One qubit and two modes with longitudinal and tilted coupling

With Pauli matrices X, Y, Z and untruncated oscillators a and b, in units of a's quantum,
H = 0.25Z + a†a + 2b†b + Z(a + a†) + (0.4X + 0.2Z)(b + b†).
Bound the ground energy E from below, by sums of squares and by constraints on the ground state's moments.

Bounds are rounded outwards (lower ones down, upper ones up). Gaps and percentages come from the printed numbers, unless stated otherwise.

H is real. A Ritz state with up to 12 quanta gives E ≤ −1.29812210, which is S ≈ 1.05 below the uncoupled level at −0.250. Dropping the squares A†A with A = Z + a and 2A†A with A = 0.2X + 0.1Z + b leaves −1.1 + 0.25Z, so E ≥ −1.3500, a gap of 0.049 S.

Any other squares A†A may be dropped too, if what remains acts on the qubit alone. Letting A combine a, a†, b, b† and qubit operators of the same symmetry gives −1.3352, closing 29% of that gap. Further terms in A, the best pair first, with the runners-up in brackets:
iYa and iYa†: −1.3020, 93% closed (in their place, the pair with iYb would reach about −1.3020 and that with Xb −1.3023).
Xa and Xa†: −1.2994, 98% closed (in their place, the pair with Zb would reach about −1.3015 and that with Xb −1.3016).

Pruned and rounded, such a certificate is H = R + Σ Qᵢⱼvᵢ†vⱼ, with Q positive semidefinite and given by its lower triangle:
v = (X, iY, Z, b, b†, iYa, iYa†),
Q = [1.142; −0.125, 0.124; 0.016, 0, 0.022; 0.28, −0.019, 0.201, 1.986; 0.12, −0.019, −0.001, 0, 0.014; −0.985, −0.002, 0.01, 0, −0.102, 0.994; −0.015, 0.002, −0.01, −0.102, 0, 0, 0.006].
Expanding reproduces H's terms with oscillators, here up to adjoints:
Za: 0.985 + 0.015 = 1
Xb: 0.28 + 0.12 = 0.4
Zb: 0.201 − 0.001 = 0.2
a†a: 0.994 + 0.006 = 1
b†b: 1.986 + 0.014 = 2
a: −0.002 + 0.002 = 0
Xa: 0.01 − 0.01 = 0
iYb: 0.019 − 0.019 = 0
iYab: 0.102 − 0.102 = 0
What remains is R = −1.308, so E ≥ −1.308. This short version closes 81% of the first gap.

Allowing every A that is linear in the oscillators is the same as minimizing ⟨H⟩ over moments of degree 2 with all ⟨A†A⟩ ≥ 0, and gives −1.29908. An eigenstate also has ⟨[H, O]⟩ = 0, which that optimum violates. Of the most violated cases, these four gain most, with shares from unrounded bounds:
[H, Za] = −1 − Za − 0.8i(Yab + Yb†a) has the mean 0.0062. Imposed alone, it closes 3.4% of what is left.
[H, Zb] = −0.2 − 0.4iY − 2Zb − 0.8i(Yb² + Yb†b) has the mean 0.0011. Imposed alone, it closes under 1% of what is left.
[H, iYb] = 0.2X − 0.4Z + 0.5Xb − 2iYb + 2(Xab + Xa†b) + 0.4(Xb² + Xb†b) − 0.8(Zb² + Zb†b) has the mean 0.0013. Imposed alone, it closes under 1% of what is left.
[H, Xa] = iY − Xa + 0.5iYa + 2i(Ya² + Ya†a) + 0.4i(Yab + Yb†a) has the mean 0.0011. Imposed alone, it closes under 1% of what is left.
A ground state has ⟨O†[H, O]⟩ ≥ 0 as well, since O cannot lower its energy. The cases that limit the fourth moments are
O = a²: ⟨2Za†²a + 2a†²a²⟩ ≤ 0.
O = ab: ⟨0.4Xa†b†a + 0.2Za†b†a + Za†b†b + 3a†b†ab⟩ ≤ 0.
O = b²: ⟨0.8Xb†²b + 0.4Zb†²b + 4b†²b²⟩ ≤ 0.

In the table O runs over the products whose commutator fits the degree, and ⟨Oᵢ†[H, Oⱼ]⟩ is a positive matrix.
constraints | moments | lower bound | gap/S | time
degree 2: squares | 32 | −1.29908 | 9.1e-4 | 10 ms
and [H, O] | 32 | −1.29879 | 6.4e-4 | 10 ms
and O†[H, O] | 32 | −1.29879 | 6.4e-4 | 10 ms
degree 4: squares alone | 145 | −1.29908 | 9.1e-4 | 40 ms
and O†[H, O] for O = a², ab, b² | 145 | −1.298171 | 4.7e-5 | 30 ms
and [H, O] | 145 | −1.298152 | 2.8e-5 | 50 ms
and O†[H, O] | 145 | −1.29812213 | 2.9e-8 | 80 ms
Squares of degree 4 alone gain nothing, as their quartic terms cannot cancel. The solver's residuals are bounded with the ground state's ‖aᵏψ‖ ≤ 1 and ‖bᵏψ‖ ≤ 0.3ᵏ, which follow from taking those powers for O. Maximizing ⟨H⟩ under the last row's constraints gives E ≤ −1.281 with no trial state.

With ⟨H⟩ held below the Ritz bound, the sixth row encloses these moments of the equal mixture of ground states:
moment | first row's optimum (uncertified) | proved
⟨Z⟩ | −0.984 | [−0.9893, −0.9890]
⟨Za⟩ | −0.982 | [−0.9825, −0.9823]
⟨Xb⟩ | −0.074 | [−0.0713, −0.0712]
⟨Zb⟩ | −0.103 | [−0.1026, −0.1025]
⟨a²⟩ | 0.982 | [0.9823, 0.9825]
⟨a†a⟩ | 0.978 | [0.9793, 0.9796]
⟨b†b⟩ | 0.017 | [0.0162, 0.0164]